Ground-state phase diagram of the Ising model on the stretched triangular lattice

The infinite stretched triangular lattice consists of the integer points (x, y) with x + y even, with metric R² = x² + 5y². Each site has a spin σ = ±1, and H = Σ J σᵢσⱼ − Σ h σᵢ, counting each pair once, with couplings labelled by symmetry class.

class | R² | example | pairs per site
1 | 4 | (0,0) to (2,0) | 1
2 | 6 | (0,0) to (1,1) | 2
5 | 20 | (0,0) to (0,2) | 1

Bound the ground-state energy per site, E₀, for all real J₁, J₂, J₅ and h.

With spatial averages M = ⟨σ⟩ and C = ⟨σᵢσⱼ⟩, the energy per site is E = −hM + J₁C₁ + 2J₂C₂ + J₅C₅. An inequality that holds in every state of a small cluster can be averaged over all the cluster's symmetry images. That makes it a linear constraint on these moments in any configuration, periodic or not. Below, a, b, c, … are the values on a cluster's sites, in order, and brackets give the classes of their pairs. A star marks the image under reversal of all spins.

On the pair a (0,0), b (0,2) [in class 5], L₁ = ⟨(1−a)(1−b)⟩ = 1 − 2M + C₅ ≥ 0.
On (0,0), (1,1) [in class 2], L₂ = ⟨(1−a)(1−b)⟩ = 1 − 2M + C₂ ≥ 0.
On (0,0), (2,0) [in class 1], L₃ = ⟨(1−a)(1−b)⟩ = 1 − 2M + C₁ ≥ 0.
On the triangle a (0,0), b (1,1), c (0,2) [ab, bc in class 2; ac in 5], ⟨(a−b+c)²⟩ = 3 − 4C₂ + 2C₅ ≥ 1, as the sum is odd, so L₄ = 1 − 2C₂ + C₅ ≥ 0.
On the sites of L₄, (a+b+c)² ≥ 1 gives L₅ = 1 + 2C₂ + C₅ ≥ 0.
On (0,0), (2,0), (1,1) [ab in 1; ac, bc in 2], (a+b−c)² ≥ 1 gives L₆ = 1 + C₁ − 2C₂ ≥ 0.
On the sites of L₆, (a+b+c)² ≥ 1 gives L₇ = 1 + C₁ + 2C₂ ≥ 0.
On the rhombus a (1,−1), b (0,0), c (2,0), d (1,1) [bc in 1; ab, ac, bd, cd in 2; ad in 5], ⟨(a+b+c+d−1)²⟩ = 5 − 8M + 2C₁ + 8C₂ + 2C₅ ≥ 1, so L₈ = 2 − 4M + C₁ + 4C₂ + C₅ ≥ 0.

These and their starred images, with the obvious 1 − C₁ ≥ 0 and 1 − C₅ ≥ 0, enclose a polytope with 12 vertices, listed here up to reversal. As E is linear, its least value at a vertex bounds E₀ from below.

vertex | k with Lₖ = 0 | M | C₁ | C₂ | C₅ | E
I | 1, 2, 3, 4, 6 | 1 | 1 | 1 | 1 | J₁ + 2J₂ + J₅ − h
II | 2, 2*, 5, 7, 8, 8* | 0 | 1 | −1 | 1 | J₁ − 2J₂ + J₅
III | 1, 1*, 3, 3*, 4, 5, 6, 7, 8, 8* | 0 | −1 | 0 | −1 | −J₁ − J₅
IV | 1, 2, 5, 8 | 1/3 | 1 | −1/3 | −1/3 | (3J₁ − 2J₂ − J₅ − h)/3
V | 2, 3, 7, 8 | 1/3 | −1/3 | −1/3 | 1 | (3J₅ − J₁ − 2J₂ − h)/3
VI | 1, 2, 3, 8 | 1/2 | 0 | 0 | 0 | −h/2
VII | 1, 1*, 4, 5 | 0 | 1 | 0 | −1 | J₁ − J₅
VIII | 3, 3*, 6, 7 | 0 | −1 | 0 | 1 | J₅ − J₁

Periodic structures realize these:
I: σ = +1 everywhere.
II: σ = −1 only where x ≡ 0 mod 2 (2-site cell).
III: σ = −1 only where x − y ≡ 0 mod 4 (2-site cell).
IV: σ = −1 only where y ≡ 0 mod 3 (3-site cell).
V: σ = −1 only where x ≡ 0 mod 3 (3-site cell).
VI: σ = −1 only at (0,0), with periods (4,0), (2,2) (4-site cell).
VII: σ = −1 only where y ≡ 0, 1 mod 4 (4-site cell).
VIII: σ = −1 only where x ≡ 0, 1 mod 4 (4-site cell).

As all 12 are realized, the bound is always exact. A realized vertex is a ground state wherever no adjacent vertex (in brackets) is lower, for example:
VI: 2J₁ + 4J₂ + 2J₅ ≥ h (I), h ≥ 2J₁ + 2J₅ (III), 6J₁ + h ≥ 4J₂ + 2J₅ (IV), 6J₅ + h ≥ 2J₁ + 4J₂ (V).
VII: 2J₂ + 2J₅ ≥ h (I), 2J₂ + 2J₅ + h ≥ 0 (I*), J₁ ≤ 0 (III), 2J₅ ≥ 2J₂ + h (IV), 2J₅ + h ≥ 2J₂ (IV*).
VIII: 2J₁ + 2J₂ ≥ h (I), 2J₁ + 2J₂ + h ≥ 0 (I*), J₅ ≤ 0 (III), 2J₁ ≥ 2J₂ + h (V), 2J₁ + h ≥ 2J₂ (V*).

The last table starts from the box in which each moment has its own range, and admits the Lₖ by cluster size. It counts the region's vertices and those that a structure realizes. The searches whose results were kept took under 0.01 s, with candidate clusters and inequalities already listed.

inequalities | vertices | realized | relative volume
none | 16 | 2 | 8.00
up to 2 sites | 9 | 3 | 2.00
up to 3 sites | 12 | 10 | 1.04
up to 4 sites | 12 | 12 | 1.00